19 free fermions in a polyomino of 15 squares

· · A · B · ·
· C D E F G ·
H I · J K L M
· N · O · · ·

A to O are unit squares. Spinless fermions fill the lowest 19 levels λₙ of the continuum −∇² in their union, which has hard walls. Bound each level and the total energy. Which level is sin πx sin πy?

Bounds are rounded outwards (lower ones down, upper ones up). Gaps and percentages come from the printed bounds.

With area 15, the Li–Yau bound on the sum is 2π×19²/15 ≥ 151.2. Cutting the region into rectangles, and freeing each side that isn't entirely wall, lowers every level. A rectangle's levels are π² times the sum of (half-waves/length)² along x and y:

piece | size | hard on | levels/π²
A, B | 1×1 | left, right, top | 1 + (1/2)² = 5/4; too high: 1 + (3/2)² = 13/4
C | 1×1 | left, top | (1/2)² + (1/2)² = 1/2; too high: (1/2)² + (3/2)² = 5/2
D | 1×1 | bottom | 0 + (1/2)² = 1/4; 1 + (1/2)² = 5/4; too high: 0 + (3/2)² = 9/4
E | 1×1 | top | 0 + (1/2)² = 1/4; 1 + (1/2)² = 5/4; too high: 0 + (3/2)² = 9/4
FK | 1×2 | bottom | 0 + (1/4)² = 1/16; 0 + (3/4)² = 9/16; 1 + (1/4)² = 17/16; too high: 0 + (5/4)² = 25/16
GL | 1×2 | bottom, top | 0 + (1/2)² = 1/4; 0 + 1 = 1; 1 + (1/2)² = 5/4; too high: 1 + 1 = 2
H | 1×1 | left, bottom, top | (1/2)² + 1 = 5/4; too high: (3/2)² + 1 = 13/4
I | 1×1 | right | (1/2)² + 0 = 1/4; (1/2)² + 1 = 5/4; too high: (3/2)² + 0 = 9/4
J | 1×1 | left | (1/2)² + 0 = 1/4; (1/2)² + 1 = 5/4; too high: (3/2)² + 0 = 9/4
M | 1×1 | right, bottom, top | (1/2)² + 1 = 5/4; too high: (3/2)² + 1 = 13/4
N, O | 1×1 | left, right, bottom | 1 + (1/2)² = 5/4; too high: 1 + (3/2)² = 13/4

Hard partitions raise every level:

piece | size | levels/π²
AD | 1×2 | 1 + (1/2)² = 5/4; 1 + 1 = 2; too high: 1 + (3/2)² = 13/4
B, H, M, O | 1×1 | 1 + 1 = 2; too high: 1 + 2² = 5
CIN | 1×3 | 1 + (1/3)² = 10/9; 1 + (2/3)² = 13/9; 1 + 1 = 2; 1 + (4/3)² = 25/9; too high: 1 + (5/3)² = 34/9
EFGJKL | 3×2 | (1/3)² + (1/2)² = 13/36; (2/3)² + (1/2)² = 25/36; (1/3)² + 1 = 10/9; 1 + (1/2)² = 5/4; (2/3)² + 1 = 13/9; 1 + 1 = 2; (4/3)² + (1/2)² = 73/36; (1/3)² + (3/2)² = 85/36; (2/3)² + (3/2)² = 97/36; (4/3)² + 1 = 25/9; too high: (5/3)² + (1/2)² = 109/36

Crouzeix–Raviart levels μₙ on triangles of diameter at most h give 1/λₙ ≤ 1/μₙ + (0.1893h)² (Liu). This proves λ₂₁ ≥ 26.6, which lets the Lehmann–Goerisch method turn 20 piecewise polynomial Ritz functions into lower bounds. Level by level, there are four lower bounds and two upper ones:

n | ≥ cut | ≥ enclosing 7×4 box | ≥ Liu | ≥ Lehmann | ≤ Ritz | ≤ partitioned
1 | 0.61 | 0.81 | 3.06 | 3.10201 | 3.10203 | 3.57
2 | 2.46 | 1.42 | 5.90 | 5.98873 | 5.98877 | 6.86
3 | 2.46 | 2.42 | 7.22 | 7.39576 | 7.39584 | 10.97
4 | 2.46 | 2.66 | 8.29 | 8.46885 | 8.46893 | 10.97
5 | 2.46 | 3.27 | 8.45 | 8.59824 | 8.59831 | 12.34
6 | 2.46 | 3.83 | 10.44 | 10.62068 | 10.62075 | 12.34
7 | 4.93 | 4.28 | 11.47 | 11.65141 | 11.65147 | 14.26
8 | 5.55 | 5.65 | 12.15 | 12.37932 | 12.37940 | 14.26
9 | 9.86 | 5.69 | 12.99 | 13.19033 | 13.19040 | 19.74
10 | 10.48 | 5.75 | 14.77 | 15.00317 | 15.00323 | 19.74
11 | 12.33 | 6.35 | 14.95 | 15.19006 | 15.19013 | 19.74
12 | 12.33 | 7.36 | 15.75 | 15.99373 | 15.99378 | 19.74
13 | 12.33 | 7.50 | 16.65 | 16.93632 | 16.93640 | 19.74
14 | 12.33 | 7.86 | 17.64 | 17.97991 | 17.98000 | 19.74
15 | 12.33 | 8.77 | 19.29 | 19.66752 | 19.66766 | 19.74
16 | 12.33 | 9.71 | 19.35 | 19.73919 | 19.73922 | 20.02
17 | 12.33 | 10.07 | 21.28 | 21.74699 | 21.74774 | 23.31
18 | 12.33 | 10.48 | 22.08 | 22.62217 | 22.62327 | 26.60
19 | 12.33 | 10.58 | 23.45 | 24.05933 | 24.06193 | 27.42

Below, bracketing sums the cut and partitioned columns, and the finer Liu row and the last row sum theirs. The other rows are separate runs. Rows with a polynomial degree use Lehmann–Goerisch and Ritz, on meshes that are plain or graded towards the re-entrant corners. Liu's totals are compared with the last upper bound.

method | size | total ≥ | total ≤ | gap/upper | time
bracketing | 13 and 7 pieces | 154 | 322 | 52% | –
Liu, h = 0.50 | 332 edges | 212.5 | – | 21% | 80 ms
Liu, h = 0.13 | 5648 edges | 265.1 | – | 1.9% | 0.9 s
degree 2 | 93 functions | no bound, as Ritz value 20 is 30.23 | 301.4 | – | 10 ms
degree 3 | 229 functions | 258 | 273 | 5.5% | 40 ms
degree 3, graded | 1249 functions | 268.3 | 270.8 | 0.92% | 0.1 s
degree 5, graded | 6481 functions | 270.3337 | 270.3393 | 0.0021% | 0.8 s

The function sin πx sin πy vanishes on every grid line, so 2π² = 19.739… is an exact level. Only the enclosure of λ₁₆ contains it, so it is that level, and simple. It has 15 nodal domains, where Courant's theorem allows 16.